Free energy of the hard-core lattice gas on the NbO net

The infinite NbO net has sites A, B and C in each cell (x,y,z). The bonds are A–B, A–B(−1,−1,0), A–C, A–C(−1,0,−1), B–C(0,1,0), B–C(0,0,−1) and their translates, where a bare letter means cell 0. Each site holds n = 0 or 1 particles. The Boltzmann weight has a factor (1 − nᵢnⱼ) for each bond and (1/3)^nᵢ for each site. Z sums these weights on a box of N sites with free boundaries. Bound p = lim (ln Z)/N, which is −βf per site.

Bounds are rounded outwards (lower ones down, upper ones up). Gaps and percentages come from the printed numbers.

Label sublattices by x + y + z mod 2, and give the states 0, 1 independent probabilities (1, 0) on A₀, B₁ and C₁; (3/4, 1/4) on A₁, B₀ and C₀, which breaks no exclusion. By Gibbs–Bogoliubov, p is at least any state's entropy plus its mean log weight, here 0.2812 + (1/8) ln(1/3), so p ≥ 0.1438.

Order the sites by z, then y, then x, then letter, and write the weight as a product of one factor W per site, which depends on that site and on a few earlier ones, its shield. Summing over the last site turns its W into a number R(shield), and so on backwards, so each site multiplies Z by between min R and max R. Moving a positive factor from some sites in one W to their translates in another leaves p unchanged, and can make R more even. Each site is numbered 0, and its shield 1, 2, … is the first k of its list.
A: B(−1,−1,0), C(−1,0,−1), B(0,−1,0), C(0,0,−1), C(0,1,−1), C(−1,0,0), C(0,−1,0), B(−1,0,0), C(1,1,−1), C(−1,1,−1), C(−1,−1,0), B(1,−1,0)
B: A, C(0,0,−1), C(0,1,−1), C(1,1,−1), B(−1,0,0), C(−1,1,−1), C(1,2,−1), C(1,0,−1), C(−1,0,0), B(0,−1,0), C(0,2,−1), C(2,2,−1)
C: A, B(0,−1,0), C(−1,0,0), C(0,−1,0), C(−1,−1,0), B, B(1,−1,0), C(1,−1,0), B(−1,0,0), C(−2,−1,0), C(−1,−2,0), C(0,0,−1)
States that break an exclusion within the shield cannot occur, and are left out.

With nothing moved, only the sites that interact with site 0 matter.
A: W = (1 − n₀n₁)(1 − n₀n₂) · (1/3)^n₀, so R(00) = 1 + 1/3 = 4/3, R(01) = R(10) = R(11) = 1.
B: W = (1 − n₀n₁)(1 − n₀n₂) · (1/3)^n₀, so R(00) = 1 + 1/3 = 4/3, R(01) = R(10) = R(11) = 1.
C: W = (1 − n₀n₁)(1 − n₀n₂) · (1/3)^n₀, so R(00) = 1 + 1/3 = 4/3, R(01) = R(10) = R(11) = 1.
Hence 1 × 1 × 1 ≤ e^(3p) ≤ 4/3 × 4/3 × 4/3, and 0.000 ≤ p ≤ 0.288.

At k = 2, move factors from 1 of A to 0 of B; 2 of A to 0 of C; 1 of B to 0 of A; 2 of B to 0 of C; 1 of C to 0 of A and 2 of C to 0 of B.
A: W = (1 − n₀n₁)(1 − n₀n₂) · (1/3)^n₀ · (9/8)^(−2n₀ + n₁ + n₂), so R(00) = 1 + 64/243 = 307/243, R(01) = R(10) = 9/8, R(11) = 81/64.
B: W = (1 − n₀n₁)(1 − n₀n₂) · (1/3)^n₀ · (8/9)^(2n₀ − n₁ − n₂), so R(00) = 1 + 64/243 = 307/243, R(01) = R(10) = 9/8, R(11) = 81/64.
C: W = (1 − n₀n₁)(1 − n₀n₂) · (1/3)^n₀ · (8/9)^(2n₀ − n₁ − n₂), so R(00) = 1 + 64/243 = 307/243, R(01) = R(10) = 9/8, R(11) = 81/64.
Hence 9/8 × 9/8 × 9/8 ≤ e^(3p) ≤ 81/64 × 81/64 × 81/64, and 0.117 ≤ p ≤ 0.236.

At k = 3, move factors from 1 of A to 0 of B; 2 of A to 0 of C; 1 of B to 0 of A; 2 of B to 0 of C; 1 of C to 0 of A; 2 of C to 0 of B and 1,2 of C to 0,3 of A.
A: W = (1 − n₀n₁)(1 − n₀n₂) · (1/3)^n₀ · (8/7)^(n₁ + n₂) · (9/10)^n₀ · (4/5)^(n₀ − n₀n₃), so R(000) = 1 + 6/25 = 31/25, R(001) = 1 + 3/10 = 13/10, R(110) = R(111) = 64/49, and otherwise R = 8/7.
B: W = (1 − n₀n₁)(1 − n₀n₂) · (1/3)^n₀ · (7/8)^n₀ · (10/9)^(n₁ + n₂) · (4/5)^n₀, so R(000) = R(001) = 1 + 7/30 = 37/30, R(110) = R(111) = 100/81, and otherwise R = 10/9.
C: W = (1 − n₀n₁)(1 − n₀n₂) · (1/3)^n₀ · (7/8)^n₀ · (9/10)^n₀ · (5/4)^(n₁ − n₁n₂ + n₂), so R(000) = R(001) = 1 + 21/80 = 101/80, and otherwise R = 5/4.
Hence 8/7 × 10/9 × 5/4 ≤ e^(3p) ≤ 64/49 × 100/81 × 101/80, and 0.154 ≤ p ≤ 0.237.

Next, arbitrary moved factors are optimized for each side separately, the lower one by a local search. The upper bound is then the Markov entropy decomposition, which replaces the entropy per site by that of a site given its shield. Gaps are relative to Δ ≈ 0.205, the midpoint of the best bounds.
k | shield states | p ≥ | p ≤ | gap/Δ | time
2 | 12 | 0.201 | 0.235 | 17% | 0.1 s
3 | 24 | 0.201 | 0.215 | 6.8% | 0.1 s
4 | 48 | 0.2024 | 0.2070 | 2.2% | 0.1 s
5 | 96 | 0.2036 | 0.2069 | 1.6% | 0.2 s
6 | 160 | 0.2048 | 0.2069 | 1.0% | 0.2 s
8 | 592 | 0.2049 | 0.2060 | 0.54% | 0.5 s
10 | 2,368 | 0.20510 | 0.20553 | 0.21% | 3 s
12 | 8,960 | 0.20527 | 0.20551 | 0.12% | 14 s

Adding C(0,0,−1) for A, C(1,1,−1) for B and C(0,−1,0) for C at k = 4 divides the gap by 3.0, while adding C(0,1,−1) for A, B(−1,0,0) for B and C(−1,−1,0) for C at k = 5 removes 28% of it. The Bethe approximation, 0.20537, is not excluded by the bounds. At k = 8, the upper bound is 0.288 with nothing moved, 0.2341 with one-site factors, 0.2063 with pairs and 0.2060 with triples, as with all factors.

The local distribution that attains the k = 12 upper bound has, uncertified, ⟨nᵢ⟩ = 0.141, against 0.125 in the product state. With the weight (1/3)^(nᵢ) changed to w^(nᵢ), the bounds on p are these.
w | product state ≥ | k = 8 ≥ | k = 8 ≤
1/8 | 0.039 | 0.098463 | 0.098524
1/5 | 0.060 | 0.14218 | 0.14244
1/4 | 0.111 | 0.16755 | 0.16804
1/3 | 0.143 | 0.2049 | 0.2060
2/5 | 0.168 | 0.2314 | 0.2330
1/2 | 0.202 | 0.2667 | 0.2695
2/3 | 0.255 | 0.3169 | 0.3221